Three electrons on a sphere around a monopole

Three electrons move on a continuous sphere of radius R = 8 bohr, pierced evenly by two flux quanta (all Landau levels, no Zeeman term). In units of R and ħ²/mR², and with kinetic momenta π, H = Σ½πᵢ² + ΣV over three pairs, with V = 8/r along the chord r. E is the lowest level with S = 1/2, L = 0.

Bounds are rounded outwards (lower ones down, upper ones up). Gaps come from the printed numbers.

Shells l = 1, 2, 3, 4, … have energies 0.5, 2.5, 5.5, 9.5, … This symmetry first occurs in the configuration (1)²(2), and has 1, 1, 2, 1, 1, 1, 1, … multiplets at kinetic energies 3.5, 5.5, 8.5, 10.5, 11.5, 13.5, 14.5, … So r ≤ 2 gives E ≥ 3.5 + 3 × 4 = 15.5.

In Legendre polynomials 1/r = ΣPₖ and r = 4/3 − (4/5)P₁ − (4/21)P₂ − (4/45)P₃ − … By exchange symmetry and angular momentum J, that state and the first of some other symmetries have these numbers of pairs.
pair | J | ⟨1/r⟩ = ⟨P₀⟩ + ⟨P₁⟩ + … | ⟨r⟩ | S = 1/2, L = 0 | S = 3/2, L = 1 | S = 3/2, L = 2 | S = 3/2, L = 3
(1)², antisymmetric | 1 | 1 − 1/4 − 1/20 = 7/10 | 54/35 | 0 | 1 | 1 | 1
(1)², symmetric | 2 | 1 + 1/4 + 1/100 = 63/50 | 198/175 | 1 | 0 | 0 | 0
(1)(2), antisymmetric | 1 | 1 − 3/10 + 1/10 − 3/35 = 5/7 | 164/105 | 3/2 | 1/2 | 9/10 | 0
(1)(2), antisymmetric | 2 | 1 + 1/15 − 1/5 − 1/35 = 88/105 | 416/315 | 0 | 3/2 | 1/6 | 2/3
(1)(2), antisymmetric | 3 | 1 − 2/15 − 4/35 − 1/245 = 110/147 | 3224/2205 | 0 | 0 | 14/15 | 4/3
(1)(2), symmetric | 1 | 1 − 1/5 − 1/5 + 3/35 = 24/35 | 32/21 | 1/2 | 0 | 0 | 0
For S = 1/2, L = 0, first order is 3.5 + 8 × (1.2600 + 1.0714 + 0.3429), so E ≤ 24.895. Bazley's V ≥ Π(ΠV⁻¹Π)⁻¹Π, with Π projecting on this configuration, puts 1/⟨r⟩ for ⟨1/r⟩, giving 3.5 + 8 × (0.8838 + 0.9604 + 0.3281) ≈ 20.878, but the untouched levels start at 5.5, so only that much is proved.

Projecting V + c on all products under a kinetic cut leaves the others above cut − 3c. For example 1/(V + 4.8) ≈ 0.0893 − 0.0347P₁ − 0.0158P₂ − 0.00887P₃ − … Against Rayleigh–Ritz there, relative to the Coulomb shift 17.6:
cut | multiplets | c | lower | upper | gap | time
8.5 | 2 | 0 | 8.500 | 22.080 | 77% | 40 ms
14.5 | 7 | 0 | 14.500 | 21.165 | 38% | 0.11 s
22.5 | 15 | 0.4 | 21.044 | 21.058 | 0.080% | 0.38 s
35.5 | 32 | 4.8 | 21.0483 | 21.0537 | 0.031% | 5.8 s (with set-up for all rows)
At the last cut c = 0 would give 21.0471. Altogether 21.0483 ≤ E ≤ 21.0537. In the trial state's main configurations, the projected (and trial) state has weight 0.690 (0.687) in (1)²(2), 0.207 (0.208) in (1)(2)², 0.055 (0.056) in (1)(2)(3), 0.035 (0.036) in (1)(3)² and 0.004 (0.004) in (2)²(3), and its pairs average P₁ ≈ −0.287 (−0.288), P₂ ≈ 0.020 (0.019) and P₃ ≈ −0.093 (−0.093).

The same method encloses those other symmetries' lowest levels.
symmetry | first in | first order | lowest level | against E
S = 3/2, L = 1 | (1)²(2) | 3.5 + 8 × (0.7000 + 0.3571 + 1.2571) ≈ 22.014 | [20.6854, 20.6879] | 0.3604 to 0.3683 below
S = 3/2, L = 2 | (1)²(2) | 3.5 + 8 × (0.7000 + 0.6429 + 0.1397 + 0.6984) ≈ 20.948 | [19.6310, 19.6323] | 1.4160 to 1.4227 below
S = 3/2, L = 3 | (1)²(2) | 3.5 + 8 × (0.7000 + 0.5587 + 0.9977) ≈ 21.551 | [19.8566, 19.8577] | 1.1906 to 1.1971 below